The magnetization curve of the spin-½ Heisenberg Lieb ladder

Each cell n ∈ ℤ has spins aₙ, bₙ, cₙ, dₙ and fₙ of length ½ (ħ = 1), and

H = H₀ − h Sᶻ_total, with H₀ = Σₙ [aₙ·dₙ + dₙ·aₙ₊₁ + cₙ·fₙ + fₙ·cₙ₊₁ + aₙ·bₙ + bₙ·cₙ].

Bound M, the ground state's Sᶻ per cell, for h ≥ 0.

Bounds on energies, M and h are rounded outwards (lower ones down, upper ones up). Widths come from the printed bounds.

Let e(h) be the ground-state energy per cell. At h = 1, the translates of

K = a₂·d₂ + d₁·a₂ + c₁·f₁ + f₁·c₂ + a₂·b₂ + b₂·c₂ − aᶻ₂ − bᶻ₂ − 0.52 cᶻ₁ − 0.48 cᶻ₂ − 0.5 dᶻ₁ − 0.5 dᶻ₂ − fᶻ₁

add up to H. The lowest sectors of K begin at −2.657 for total Sᶻ = −½ (35 states), −3.10763 for ½ (35), −3.10764 for 3/2 (21) and −2.244 for 5/2 (7). So e(1) ≥ −3.108.

Below, L ≤ e comes in the same way from clusters of up to eleven spins, with optimized weights. These are separate certificates, which are not printed, and L(1) = −2.911 improves on the bound from K. A matrix-product state with ⟨H₀⟩ ≤ ε and magnetization m (both rounded safely) gives e ≤ U = ε − hm, rounded up. Reversing all spins shows that M ≥ 0 for h > 0. A ground state at h is a trial state at h′, so (h′ − h)M ≤ U(h) − L(h′), and the best h′ on each side gives the last column. A cluster certificate proves M = 2.5 for h > 2.501.

h | ε | m | U | L | proved M
0 | −2.3287 | 0.5 | −2.3287 | −2.414 | within ±0.59
0.2 | −2.3287 | 0.5 | −2.4287 | −2.492 | 0.07 to 0.61
0.4 | −2.3287 | 0.5 | −2.5287 | −2.59 | 0.28 to 0.64
0.6 | −2.3287 | 0.5 | −2.6287 | −2.688 | 0.35 to 0.71
0.8 | −2.3287 | 0.5 | −2.7287 | −2.793 | 0.39 to 0.81
1 | −2.2135 | 0.6206 | −2.8341 | −2.911 | 0.42 to 0.94
1.2 | −2.0637 | 0.7575 | −2.9727 | −3.055 | 0.48 to 1.07
1.4 | −1.8949 | 0.8871 | −3.1368 | −3.213 | 0.57 to 1.23
1.6 | −1.6562 | 1.0458 | −3.3294 | −3.398 | 0.69 to 1.38
1.8 | −1.324 | 1.2409 | −3.5576 | −3.627 | 0.86 to 1.59
2 | −0.84 | 1.4944 | −3.8288 | −3.881 | 1.07 to 1.79
2.2 | −0.3673 | 1.7165 | −4.1436 | −4.191 | 1.31 to 2.01
2.4 | 0.5508 | 2.1145 | −4.524 | −4.544 | 1.66 to 2.38
2.6 | 1.5 | 2.5 | −5 | −5 | 2.5

The trial states stay at m ≈ 1/2 (1/5 of saturation) from h = 0 to 0.8, but with U − L up to 0.0853 there, M is held only loosely. The trial state at h = 0 has, averaged over n, ⟨aᶻₙ⟩ = −0.261, ⟨bᶻₙ⟩ = 0.338, ⟨cᶻₙ⟩ = −0.261, ⟨dᶻₙ⟩ = 0.343, ⟨fᶻₙ⟩ = 0.343, ⟨aₙ·dₙ⟩ = −0.387, ⟨dₙ·aₙ₊₁⟩ = −0.387, ⟨cₙ·fₙ⟩ = −0.387, ⟨fₙ·cₙ₊₁⟩ = −0.387, ⟨aₙ·bₙ⟩ = −0.391 and ⟨bₙ·cₙ⟩ = −0.391.

At h = 0.4, the rows 0 and 1 give (−2.414 + 2.5287)/0.4 ≤ M ≤ (−2.5287 + 2.911)/0.6. That interval depends on the cluster (a run of sites in the order a₁, b₁, c₁, d₁, f₁, a₂, …) as follows.

best of up to three clusters of each length, by the sum of both L | L(0) | L(1) | M(0.4) | width, as a part of saturation | time
d₁…f₂ | −2.455 | −3.196 | 0.18 to 1.12 | 38% | 0.07 s
c₁…f₂ | −2.45 | −3.061 | 0.19 to 0.89 | 28% | 0.2 s
c₁…a₃ | −2.447 | −2.938 | 0.20 to 0.69 | 20% | 0.3 s
a₁…f₂ | −2.438 | −2.932 | 0.22 to 0.68 | 18% | 0.5 s
first table (up to 11 spins) | −2.414 | −2.911 | 0.28 to 0.64 | 14% | 0.8 s

The rounded table can't prove an exactly flat plateau, but it limits how wide one can be. A state of magnetization M has ⟨H₀⟩ ≥ L + hM for every row of the first table. To be a ground state it must lie at or below every trial energy, which is possible only between the fields listed here for chosen values of M.

M | ⟨H₀⟩ ≥ | lowest h | highest h
1/2 | −2.388 | 0 | (−2.0637 + 2.388)/(0.7575 − 0.5) ≤ 1.26
3/2 | −0.881 | (−0.881 + 1.324)/(1.5 − 1.2409) ≥ 1.70 | (0.5508 + 0.881)/(2.1145 − 1.5) ≤ 2.34